Ising model on the stuffed kagome lattice, with J₁, J₁′, J₂′ and Y

The infinite stuffed kagome lattice consists of the integer points (x, y), of type A where x and y are both even and B elsewhere, with metric R² = x² + xy + y². Each site has a spin σ = ±1, and H = Σ J σᵢσⱼ + Σ Y σᵢσⱼσₖσₗ, counting each pair once, with couplings labelled by symmetry class. Y acts on every image of the rhombus (0,0), (1,0), (0,1), (1,1) (3/2 per site).

class | R² | example | pairs per site
1 | 1 | (0,0) to (1,0), A–B | 3/2
1′ | 1 | (1,0) to (0,1), B–B | 3/2
2′ | 3 | (−1,0) to (0,1), B–B | 3/2

Bound the ground-state energy per site, E₀, for (J₁, J₁′, J₂′, Y) = (10, −3, 5, −2), (6, 3, 1, 1), (−3, 2, 1, −1) and (3, 3, −3, 2).

With spatial averages C = ⟨σᵢσⱼ⟩ and U = ⟨σᵢσⱼσₖσₗ⟩, the energy per site is E = (3/2)J₁C₁ + (3/2)J₁′C₁′ + (3/2)J₂′C₂′ + (3/2)YU. An inequality that holds in every state of a small cluster can be averaged over all the cluster's symmetry images. That makes it a linear constraint on these moments in any configuration, periodic or not. Below, a, b, c, … are the values on a cluster's sites, in order, and brackets give the classes of their pairs. Each step adds a constraint that the last optimum violates, and minimizes E again. The steps were picked from a wider search, with the final certificate known.

For (10, −3, 5, −2), E = 15C₁ − (9/2)C₁′ + (15/2)C₂′ − 3U. Term by term, E ≥ −30 at the moments (C₁, C₁′, C₂′, U) = (−1, 1, −1, 1).
On the triangle a (−1,0), b (0,0), c (0,1) [ab, bc in class 1; ac in 2′], ⟨(a+b+c)²⟩ = 3 + 4C₁ + 2C₂′ ≥ 1, as the sum is odd, so L₁ = 1 + 2C₁ + C₂′ ≥ 0. It was −2 at the last optimum; now linear programming gives E ≥ −15 at (−1, 1, 1, 1).
On the rhombus a (0,0), b (1,0), c (0,1), d (1,1), add these lines, whose means follow the arrows:
  ab + ac → 2C₁
  −(bd + cd) → −2C₁′
  −2abcd → −2U
Over 2⁴ states the least sum is −2, so L₂ = 1 + C₁ − C₁′ − U ≥ 0. It was −2; now E ≥ −12 at (0, 1, −1, 0).
On (1,0), (−1,1), (0,1) [ac, bc in 1′; ab in 2′], (a+b−c)² ≥ 1 gives L₃ = 1 − 2C₁′ + C₂′ ≥ 0. It was −2; now E ≥ −21/2 at (0, 0, −1, 1).
On (1,−1), (−1,0), (0,1) [all pairs in class 2′], (a+b+c)² ≥ 1 gives L₄ = 1 + 3C₂′ ≥ 0. It was −2; now E ≥ −10 at (−1/3, 1/3, −1/3, 1/3).
The certificate is E + 10 = 6L₁ + 3L₂ + (3/4)L₃ + (1/4)L₄, in which no term is negative. From above, a search of periodic cells suggests σ = −1 only at (1,0), (3,0), (0,1), (3,1), (0,3), (1,3), with periods (2,2), (−2,4) (12-site √3×√3 cell). Per cell 12 of 18, 6 of 18 and 12 of 18 pairs are antiparallel, which matches the optimum, so E₀ = −10.
Relative to the ordering energy (a uniformly random configuration’s energy minus this one’s), 10, the gap went 200%, 50%, 20%, 5.0%, 0, and dropping one constraint reopens it to 80% (L₁), 50% (L₂), 10% (L₃) or 5.0% (L₄). For general couplings the multipliers are (3J₁ + 3Y)/4 on L₁, −3Y/2 on L₂, (3Y − 3J₁′)/4 on L₃ and (J₁′ + 2J₂′ − J₁ − 2Y)/4 on L₄. Varying J₁′ alone, the proof holds for −4 ≤ J₁′ ≤ −2. Below −4 the structure is beaten by σ = +1 on type A and σ = −1 on type B, with moments (−1, 1, 1, −1). Above −2 it is beaten by σ = −1 only where x + y ≡ 1 mod 2 (4-site cell), with moments (−1/3, −1/3, −1/3, 1).

For (6, 3, 1, 1), E = 9C₁ + (9/2)C₁′ + (3/2)C₂′ + (3/2)U. With L₁ to L₄, E ≥ −27/2 at (−1, −1, 1, −1).
On (0,0), (1,0), (0,1) [ab, ac in 1; bc in 1′], (a+b+c)² ≥ 1 gives L₅ = 1 + 2C₁ + C₁′ ≥ 0. It was −2; now E ≥ −13/2 at (−1/3, −1/3, −1/3, −1).
On the sites of L₂, add:
  ab + ac → 2C₁
  bd + cd → 2C₁′
  2abcd → 2U
Over 2⁴ states the least sum is −2, so L₆ = 1 + C₁ + C₁′ + U ≥ 0. It was −2/3; now E ≥ −11/2 at (−1/3, −1/3, −1/3, −1/3).
On a (1,0), b (2,0), c (0,1), d (1,1), e (2,1), f (1,2), add:
  2bd + ab + be → 4C₁
  ac + ad + cd + de + df + ef → 6C₁′
  cf → C₂′
  abcd + bdef → 2U
Over 2⁶ states the least sum is −3, so L₇ = 3 + 4C₁ + 6C₁′ + C₂′ + 2U ≥ 0. It was −4/3; now E ≥ −21/4 at (−1/2, 0, 0, −1/2).
The certificate is E + 21/4 = (21/16)L₁ + (9/4)L₅ + (9/8)L₆ + (3/16)L₇. Take σ = +1 only at (0,0), (1,1), (2,1), (1,2), (3,2), (2,3), (3,3), with periods (4,0), (0,4) (16-site 2×2 cell). Per cell 18 of 24, 12 of 24 and 12 of 24 pairs are antiparallel, which matches the optimum, so E₀ = −21/4.
Relative to the ordering energy, 21/4, the gap went 157%, 24%, 4.8%, 0, and dropping one constraint reopens it to 14% (L₁), 43% (L₅), 8.6% (L₆) or 4.8% (L₇). The simpler choice of σ = +1 on type A and σ = −1 on type B has moments (−1, 1, 1, −1), so the certificate's nonzero term is L₇ = 4, and it lies (3/16)·4 = 3/4 above the lower bound.

For (−3, 2, 1, −1), E = −(9/2)C₁ + 3C₁′ + (3/2)C₂′ − (3/2)U. With L₁ to L₇, E ≥ −19/2 at (1, −1, −1/3, 1).
On the sites of L₅, (b+c−a)² ≥ 1 gives L₈ = 1 − 2C₁ + C₁′ ≥ 0. It was −2; now E ≥ −39/8 at (1/12, −5/6, −1/3, 1).
On (1,0), (0,1), (1,1) [all pairs in class 1′], (a+b+c)² ≥ 1 gives L₉ = 1 + 3C₁′ ≥ 0. It was −3/2; now E ≥ −9/2 at (1/3, −1/3, −1/3, 1).
On the sites of L₂, add:
  −(ab + ac) → −2C₁
  bd + cd → 2C₁′
  −2abcd → −2U
Over 2⁴ states the least sum is −2, so L₁₀ = 1 − C₁ + C₁′ − U ≥ 0. It was −2/3; now E ≥ −7/2 at (2/3, 1/3, −1/3, 2/3).
On the sites of L₁, (a−b+c)² ≥ 1 gives L₁₁ = 1 − 2C₁ + C₂′ ≥ 0. It was −2/3, but (1/3, −1/3, −1/3, 1/3) still reaches −7/2.
On the sites of L₇, add:
  −(ab + be) − 2bd → −4C₁
  ac + ad + cd + de + df + ef → 6C₁′
  cf → C₂′
  −(abcd + bdef) → −2U
Over 2⁶ states the least sum is −3, so L₁₂ = 3 − 4C₁ + 6C₁′ + C₂′ − 2U ≥ 0. It was −4/3; now E ≥ −3 at (1/2, 0, 0, 1/2).
The certificate is E + 3 = (3/4)L₁₀ + (9/8)L₁₁ + (3/8)L₁₂. Take σ = −1 only at (0,0), (1,0), (3,0), (0,1), (3,1), (0,3), (1,3), with periods (4,0), (0,4) (16-site 2×2 cell). Per cell 6 of 24, 12 of 24 and 12 of 24 pairs are antiparallel, which matches the optimum, so E₀ = −3.
Relative to the ordering energy, 3, the gap went 217%, 63%, 50%, 17%, 17%, 0, and dropping one constraint reopens it to 10% (L₁₀), 17% (L₁₁) or 17% (L₁₂). For general couplings the multipliers are (3Y − 3J₁ − 6J₂′)/4 on L₈, (−3J₁ − 6J₁′ − 6J₂′ − 15Y)/8 on L₁₀, (18J₂′ − 3J₁ − 6J₁′ − 3Y)/16 on L₁₁ and (3J₁ + 6J₁′ + 6J₂′ + 3Y)/16 on L₁₂. Varying J₁′ alone, the proof holds for 1 ≤ J₁′ ≤ 3. Below 1 the structure is beaten by σ = +1 everywhere, with moments (1, 1, 1, 1). Above 3 it is beaten by σ = −1 only at (0,0), (1,0), (0,1), (0,3), with periods (2,0), (−2,4) (8-site cell), with moments (1/3, −1/3, −1/3, −1/3).

For (3, 3, −3, 2), E = (9/2)C₁ + (9/2)C₁′ − (9/2)C₂′ + 3U. With L₁ to L₁₂, E ≥ −17/2 at (−1/3, −1/3, 1, −1/3).
The certificate is E + 17/2 = (3/4)L₅ + 3L₆ + (1/4)L₉ + (9/2)(1 − C₂′). Take σ = +1 only where x − y ≡ 0 mod 3 (12-site √3×√3 cell). Per cell 12 of 18, 12 of 18 and 0 of 18 pairs are antiparallel, which matches the optimum, so E₀ = −17/2.
Relative to the ordering energy, 17/2, dropping one constraint reopens the gap to 5.9% (L₅) or 15% (L₆). Dropping just L₉ costs nothing. As C₁ = −1/3 + (1/2)L₅ − (1/6)L₉, any configuration within ε of E₀ has −1/3 − (2/3)ε ≤ C₁ ≤ −1/3 + (2/3)ε.

The searches whose results were kept took 0.8 s.